The ground-state spin of Fe₉ as a 9-site fragment of the face-centred cubic lattice

All 9 sites are Fe³⁺ (s = 5/2). H = Σ J Sᵢ·Sⱼ over 11 bonds (model values, cm⁻¹):
J = 40 on 1–2, 2–4, 2–5, 3–4, 4–6, 5–6, 5–7, 6–7, 7–8, 7–9, 8–9
Without diagonalizing, which total spin from 1/2 to 45/2 has the least energy E(S)? M is the total Sᶻ.

Bounds are rounded outwards (lower ones down, upper ones up). Differences and the percentage come from the printed bounds.

Lieb–Mattis fails on the loop 5–6–7–5, with its 3 antiferromagnetic bonds. A best collinear state turns 2, 3, 6, 7 down and frustrates 6–7, 8–9, for an energy −2750 + 2×500 = −1750 and |M| = 5/2.

S(A) sums the spins on the sites A, and a ⊗ b → c gives the sizes of two spins and of their sum. In a coupled state Sᵢ acts as gᵢS(A) (projection theorem), with g = 1 at first. Joining A to B adds the energy K times the product S(A)·S(B), where K = Σ J gᵢgⱼ over the bonds between them:
  Align S(1,4,5) to 15/2: g = 1/3.
  Align S(2,3) to 5: g = 1/2.
  S(1,4,5) with S(2,3), 15/2 ⊗ 5 → 5/2: product (8.75 − 63.75 − 30)/2 = −42.5, K = 4×40×(1/3)×(1/2) = 80/3, energy −3400/3; g scales by (63.75 − 42.5)/8.75 = 17/7 and −10/7.
  S₈ with S₉, 5/2 ⊗ 5/2 → 2: product (6 − 8.75 − 8.75)/2 = −5.75, K = 40, energy −230; g scales by 1/2 and 1/2.
  S(1…5) with S₆, 5/2 ⊗ 5/2 → 1: product (2 − 8.75 − 8.75)/2 = −7.75, K = 2×40×(17/21) = 1360/21, energy −10540/21; g scales by 1/2 and 1/2.
  S(1…6) with S(8,9), 1 ⊗ 2 → 3: product (12 − 2 − 6)/2 = 2, K = 0, energy 0; g scales by (2 + 2)/12 = 1/3 and 2/3.
  S(1…6,8,9) with S₇, 3 ⊗ 5/2 → 1/2: product (0.75 − 12 − 8.75)/2 = −10, K = 40×(17/126) + 40×(1/6) + 2×40×(1/3) = 2440/63, energy −24400/63.
So min E ≤ −3400/3 − 230 − 10540/21 − 24400/63 < −2252.5, with S = 1/2. A matrix-product state certifies E(1/2) ≤ −2314.9. Any sector with a lower bound above that is out.

Split H − 100M into solvable pieces, whose minima add up to a lower bound. M′ is a piece's own M:
  8.5 S₂·S(1,4) is least at 5/2 ⊗ 5 → 5/2: 8.5×(−15) = −127.5; likewise S₄·S(2,3)
  28.5 S₂·S(1,5) − 100M′ is least at 5/2 ⊗ 5 → 7/2: 28.5×(−11.5) − 100×(7/2) = −677.75; likewise S₄·S(3,6)
  8.5 S₂·S(4,5) is least at 5/2 ⊗ 5 → 5/2: 8.5×(−15) = −127.5; likewise S₄·S(2,6)
  3 S₂·S(1,4,5) is least at 5/2 ⊗ 15/2 → 5: 3×(−21.25) = −63.75; likewise S₄·S(2,3,6)
  20 S(5,6,7)² is least at spin 1/2: 20×0.75 = 15
  20 S(7,8,9)² − 100M′ is least at spin 3/2: 20×3.75 − 100×(3/2) = −75
Bonds in several pieces get their full J: 28.5 + 8.5 + 3 = 40 on 1–2, 2–5; 4×8.5 + 2×3 = 40 on 2–4 (and bonds equivalent by symmetry). The pieces' fields total 100 on every site. Subtract the squares' s(s+1) terms, 1050. The sum is −2×127.5 − 2×677.75 − 2×127.5 − 2×63.75 + 15 − 75 − 1050 = −3103, so at M = S, E(S) ≥ −3103 + 100S. That reaches −2314.9 at S ≈ 7.88, and excludes S ≥ 17/2.

A moment bound minimizes ⟨H⟩ requiring only ⟨O†O⟩ ≥ 0 for spin polynomials O of a given degree (at degree 3, scalars and vectors on connected sites), and that S² acts as S(S+1) in the moments used. Optimality adds two facts about a sector's lowest state: ⟨[H, Sᵢ·Sⱼ×Sₖ]⟩ = 0, and ⟨[O, [H, O]]⟩ ≥ 0 for O = Σ c Sᵢ·Sⱼ. Certified bounds on E(S) (costs are for S = 1/2), with a dash where one wasn't run:
S | multiplets | degree 1 (17 moments, <0.1 s) ≥ | degree 2 (264, 0.1 s) ≥ | + optimality (264, 0.2 s) ≥ | + degree 3 (778, 0.6 s) ≥ | trial ≤
1/2 | 26,775 | −2745.7 | −2332.6 | −2328.6 | −2318.1 | −2314.9
3/2 | 50,904 | −2754.6 | −2331.4 | −2328.0 | −2316.5 | −2310.5
5/2 | 70,146 | −2751.5 | −2319.3 | −2316.1 | −2304.2 | –
7/2 | 83,000 | −2736.9 | −2296.6 | – | – | –
9/2 | 88,900 | −2710.3 | −2262.1 | – | – | –
11/2 | 88,200 | −2671.1 | −2214.1 | – | – | –
13/2 | 82,005 | −2618.2 | −2150.3 | – | – | –
15/2 | 71,904 | −2550.6 | −2069.4 | – | – | –
The spins not listed are already excluded.

Degree 1 removes none; degree 2 removes S = 7/2 to 15/2; optimality removes none; degree 3 removes S = 5/2. E(1/2) is enclosed to 3.2 cm⁻¹ (0.14% of 2314.9). The bounds don't decide between S = 1/2 and 3/2. The trial energy for S = 3/2 is 4.4 cm⁻¹ above that for 1/2, and E(3/2) is enclosed to 6. The collinear 5/2 is ruled out.

Uncertified, symmetrized ⟨Sᵢ·Sⱼ⟩ at S = 1/2 in the last relaxation (trial state in brackets), for one bond of each symmetry class: −7.40 (−7.42) on 1–2, −6.44 (−6.44) on 2–4, −6.82 (−6.80) on 2–5, −6.00 (−5.93) on 5–6, −2.32 (−2.36) on 5–7, −3.38 (−3.30) on 7–8, −5.67 (−5.75) on 8–9.